A one-dimensional mixture of four Bose gases with contact repulsion

Spinless particles fill an infinite line, with ħ = 1, total density 1 and pair potentials λc δ(x − x′). We bound the ground-state energy per particle, E, at λ = 0.05, 0.2, 0.5 and 10.

Species | Density | Mass | c with A | c with B | c with C | c with D
A (boson) | 0.1 | 1 | 4 | 3 | 0 | 3
B (boson) | 0.4 | 0.5 | 3 | 3 | 1 | 3
C (boson) | 0.4 | 2 | 0 | 1 | 6 | 3
D (boson) | 0.1 | 2 | 3 | 3 | 3 | 8

Bounds on E and e(γ) are rounded outwards (lower ones down, upper ones up). Gaps come from the printed numbers.

A Lieb–Liniger gas of density n, inverse mass μ and coupling g has the energy density μn³e(γ)/2, with γ = g/(μn). Here e rises from γ at weak coupling to π²/3, and is enclosed from its integral equation, at the unrounded γ. The lowest state of any symmetry is bosonic, so this is a lower bound for any set of species that share μ and g. Split H into such pieces, where the μ's of those that hold a species add to at most its 1/mass, and the g's of those that hold a pair to at most its λc. The pieces' energies add to a lower bound.

λ | Piece | n | μ | g | γ | e(γ) ≥ | Energy
0.05 | ABD | 0.6 | 0.24 | 0.085 | 0.590 | 0.4201 | 0.01089
0.05 | BCD | 0.9 | 0.13 | 0.05 | 0.427 | 0.3205 | 0.01519
0.05 | AB | 0.5 | 0.39 | 0.0146 | 0.0749 | 0.06654 | 0.00162
0.05 | CD | 0.5 | 0.13 | 0.1 | 1.54 | 0.8778 | 0.00713
0.05 | A | 0.1 | 0.37 | 0.1004 | 2.71 | 1.273 | 0.00024
0.05 | B | 0.4 | 1.24 | 0.0004 | 0.000806 | 0.0007804 | 0.00003
0.05 | C | 0.4 | 0.24 | 0.15 | 1.56 | 0.8874 | 0.00682
So E ≥ 0.0419. Unused coupling: AB 0.0504, AD 0.065, BD 0.015, DD 0.165.
0.2 | ABD | 0.6 | 0.18 | 0.15 | 1.39 | 0.8161 | 0.0159
0.2 | BCD | 0.9 | 0.19 | 0.2 | 1.17 | 0.7194 | 0.0498
0.2 | AB | 0.5 | 0.82 | 0.243 | 0.593 | 0.4215 | 0.0216
0.2 | CD | 0.5 | 0.13 | 0.4 | 6.15 | 1.939 | 0.0158
0.2 | B | 0.4 | 0.81 | 0.007 | 0.0216 | 0.02028 | 0.0005
0.2 | C | 0.4 | 0.18 | 0.6 | 8.33 | 2.177 | 0.0125
So E ≥ 0.116. Unused coupling: AA 0.407, AB 0.207, AD 0.45, BD 0.25, DD 0.85.
0.5 | ABD | 0.6 | 0.097 | 0.17 | 2.92 | 1.331 | 0.0139
0.5 | BCD | 0.9 | 0.27 | 0.5 | 2.06 | 1.070 | 0.1053
0.5 | AB | 0.5 | 0.903 | 0.7 | 1.55 | 0.8826 | 0.0498
0.5 | CD | 0.5 | 0.129 | 1 | 15.5 | 2.590 | 0.0209
0.5 | B | 0.4 | 0.73 | 0.13 | 0.445 | 0.3318 | 0.0078
0.5 | C | 0.4 | 0.101 | 1.5 | 37.1 | 2.963 | 0.0096
0.5 | D | 0.1 | 0.004 | 2.33 | 5830 | 3.287 | 7×10⁻⁶
So E ≥ 0.207. Unused coupling: AA 1.13, AB 0.63, AD 1.33, BD 0.83.
10 | BCD | 0.9 | 0.5 | 10 | 22.2 | 2.773 | 0.5054
10 | AB | 0.5 | 1 | 15 | 30.0 | 2.893 | 0.1808
10 | B | 0.4 | 0.5 | 5 | 25.0 | 2.823 | 0.0452
So E ≥ 0.731. Unused coupling: AA 25, AB 15, AD 30, BD 20, CC 50, CD 20, DD 70.

From above, a group of species shares one Lieb–Liniger wavefunction, with μ averaged over its particles and g over its pairs. Groups that overlap are independent, and add the mean field λc n n′ for each two of their species. Separate domains divide the line; n is then the density inside one, and its energy is weighted by its share.

λ | Group | Domain (share) | n | μ | g | γ | e(γ) ≤ | Energy
0.05 | ABD | 1 (1) | 0.6 | 19/12 | 19/120 | 0.167 | 0.1396 | 0.02387
0.05 | C | 1 (1) | 0.4 | 0.5 | 0.3 | 1.50 | 0.8624 | 0.01380
Mean field adds 0.01400, so E ≤ 0.0517.
0.2 | AB | 1 (0.85) | 10/17 | 1.8 | 0.608 | 0.574 | 0.4107 | 0.0639
0.2 | C | 1 (0.85) | 8/17 | 0.5 | 1.2 | 5.10 | 1.786 | 0.0396
0.2 | D | 2 (0.15) | 2/3 | 0.5 | 1.6 | 4.80 | 1.736 | 0.0193
Mean field adds 0.0376, so E ≤ 0.161.
0.5 | AB | 1 (0.86) | 25/43 | 1.8 | 1.52 | 1.45 | 0.8428 | 0.1282
0.5 | C | 1 (0.86) | 20/43 | 0.5 | 3 | 12.9 | 2.482 | 0.0537
0.5 | D | 2 (0.14) | 5/7 | 0.5 | 4 | 11.2 | 2.390 | 0.0305
Mean field adds 0.0930, so E ≤ 0.306.
10 | A | 1 (0.37) | 10/37 | 1 | 40 | 148 | 3.203 | 0.0117
10 | C | 1 (0.37) | 40/37 | 0.5 | 60 | 111 | 3.175 | 0.3711
10 | B | 2 (0.54) | 20/27 | 2 | 30 | 20.3 | 2.731 | 0.5994
10 | D | 3 (0.09) | 10/9 | 0.5 | 80 | 144 | 3.201 | 0.0988
So E ≤ 1.081.

Method | λ = 0.05 | λ = 0.2 | λ = 0.5 | λ = 10
E ≥, pieces of one species (0.04 s per λ) | 0.0247 | 0.065 | 0.107 | 0.244
E ≥, pieces of up to two species (0.1 s) | 0.0385 | 0.105 | 0.187 | 0.628
E ≥, pieces of up to three species (0.1 s) | 0.0419 | 0.116 | 0.207 | 0.731
E ≥, pieces of up to four species (0.1 s) | 0.0419 | 0.116 | 0.207 | 0.731
E ≤, all independent | 0.0523 | 0.176 | 0.383 | 5.745
E ≤, one group | 0.0575 | 0.198 | 0.411 | 1.605
E ≤, all apart | 0.0887 | 0.271 | 0.500 | 1.454
E ≤, best grouping | 0.0517 | 0.161 | 0.306 | 1.081
best gap/upper bound | 19% | 28% | 32% | 32%